Borromean windows of AABB and its parts, in Gaussian wells

Particles move in the three-dimensional continuum at zero total momentum, with H = Σkᵢpᵢ² + gΣxᵢⱼ v(rᵢⱼ), p = −i∇ and v(r) = −exp(−r²). Here k = ħ²/2m is 1 for A and 1/3 for B, and x is 0 for AA, 1 for AB and 0 for BB. Like particles are bosons. For AAB, ABB and AABB, numbered as written, bound the critical g above which H has negative spectrum. Which can be bound while none of their parts is?

Bounds are rounded outwards (lower ones down, upper ones up), which can only narrow a proved window. The table's ratios come from the printed bounds, and are also rounded outwards.

Counting nodes at zero energy shows that p² + gv first binds at g₀ ∈ [2.684, 2.6841]. So a pair binds at g₀(kᵢ + kⱼ)/x, which is in [3.578, 3.579] for AB.
If the kinetic energy T is at least Σaᵢⱼpᵢⱼ², with each pᵢⱼ conjugate to rᵢⱼ, then H ≥ 0 for g ≤ g₀ min(a/x). The naive shares (kᵢ + kⱼ)/(number of bodies − 1) drop each pair's overall motion, and Hall and Post's (kᵢ + kⱼ)(mᵢ + mⱼ)/Σm do not. Better still, take a simplex with squared edges Dᵢⱼ, put (Dⱼₗ − Dᵢₗ)/2Dᵢⱼ of each spectator's pₗ into pᵢⱼ, match T whenever pᵢ = −pⱼ and the rest vanish, and tune D until a is nearly proportional to x. Shares and their equations are exact rationals, used unrounded, and decimals of a/x are rounded down. In the other direction, a trial state has negative energy above g = ⟨T⟩/⟨−Σxv⟩.

AAB. For AB, the naive a/x = 2/3 gives 1.789, and Hall and Post's 16/15 gives 2.862. Edges D₁₂ = 61 and D₁₃ = 35 give p₁₂ = (p₁ − p₂)/2 and p₁₃ = (p₁ − p₃)/2 − (13/35)p₂. Matching needs
a₁₂ + 1.5188 a₁₃ ≈ 2
(1/4) a₁₂ + 1.0165 a₁₃ ≈ 1.333
so T ≈ 0.01260 p₁₂² + 1.309 (p₁₃² + p₂₃²). Now a/x ≥ 1.308, and nothing binds up to 3.510. A Gaussian with ⟨r²⟩ ≈ (5.24, 3.00) has ⟨T⟩ ≤ 1.969 and ⟨Σxv⟩ ≤ −0.3849, so its energy is negative from g = 5.116.

ABB. For AB, the naive a/x = 2/3 gives 1.789, and Hall and Post's 16/21 gives 2.044. Edges D₁₂ = 21 and D₂₃ = 23 give p₁₂ = (p₁ − p₂)/2 + (1/21)p₃ and p₂₃ = (p₂ − p₃)/2. Matching needs
1.2046 a₁₂ + (1/4) a₂₃ ≈ 1.333
0.5998 a₁₂ + a₂₃ ≈ 0.6667
so T ≈ 1.106 (p₁₂² + p₁₃²) + 0.003225 p₂₃². Now a/x ≥ 1.106, and nothing binds up to 2.968. A Gaussian with ⟨r²⟩ ≈ (3.00, 3.29) has ⟨T⟩ ≤ 1.662 and ⟨Σxv⟩ ≤ −0.3849, so its energy is negative from g = 4.319.

AABB. For AB, the naive a/x = 4/9 gives 1.192, and Hall and Post's 2/3 gives 1.789. Edges D₁₂ = 120, D₁₃ = 82 and D₃₄ = 69 give p₁₂ = (p₁ − p₂)/2, p₁₃ = (p₁ − p₃)/2 − (19/82)p₂ − (13/164)p₄ and p₃₄ = (p₃ − p₄)/2. Matching needs
a₁₂ + 2.1416 a₁₃ ≈ 2
(1/4) a₁₂ + 1.4308 a₁₃ + (1/4) a₃₄ ≈ 1.333
0.7081 a₁₃ + a₃₄ ≈ 0.6667
so T ≈ 0.01253 p₁₂² + 0.9280 (p₁₃² + p₁₄² + p₂₃² + p₂₄²) + 0.009558 p₃₄². Now a/x ≥ 0.9280, and nothing binds up to 2.490. A Gaussian with ⟨r²⟩ ≈ (4.39, 3.00, 2.54) has ⟨T⟩ ≤ 2.800 and ⟨Σxv⟩ ≤ −0.7697, so its energy is negative from g = 3.638.

Sums of correlated Gaussians (their number and time in brackets) give upper bounds. A cluster also has negative spectrum once any part of it does, which gives the better upper bound 3.579 for AAB (from AB). The last column is the critical g relative to the g at which one of the cluster's pairs first binds, so it is at most 1.
cluster | critical g ≥ | ≤, small basis | ≤, large basis | ratio
AAB | 3.510 | 3.589 (8, 0.1 s) | 3.581 (32, 1.4 s) | [0.980, 1.000]
ABB | 2.968 | 3.382 (8, 0.1 s) | 3.370 (32, 1.3 s) | [0.829, 0.942]
AABB | 2.490 | 3.027 (10, 0.4 s) | 3.019 (48, 8.1 s) | [0.695, 0.844]
For AAB no window below the pair's 3.578 is proved. ABB is bound with no bound part for 3.370 < g ≤ 3.578. AABB has negative spectrum before any pair does, but ABB is only excluded up to 2.968, so which of them binds first is undecided.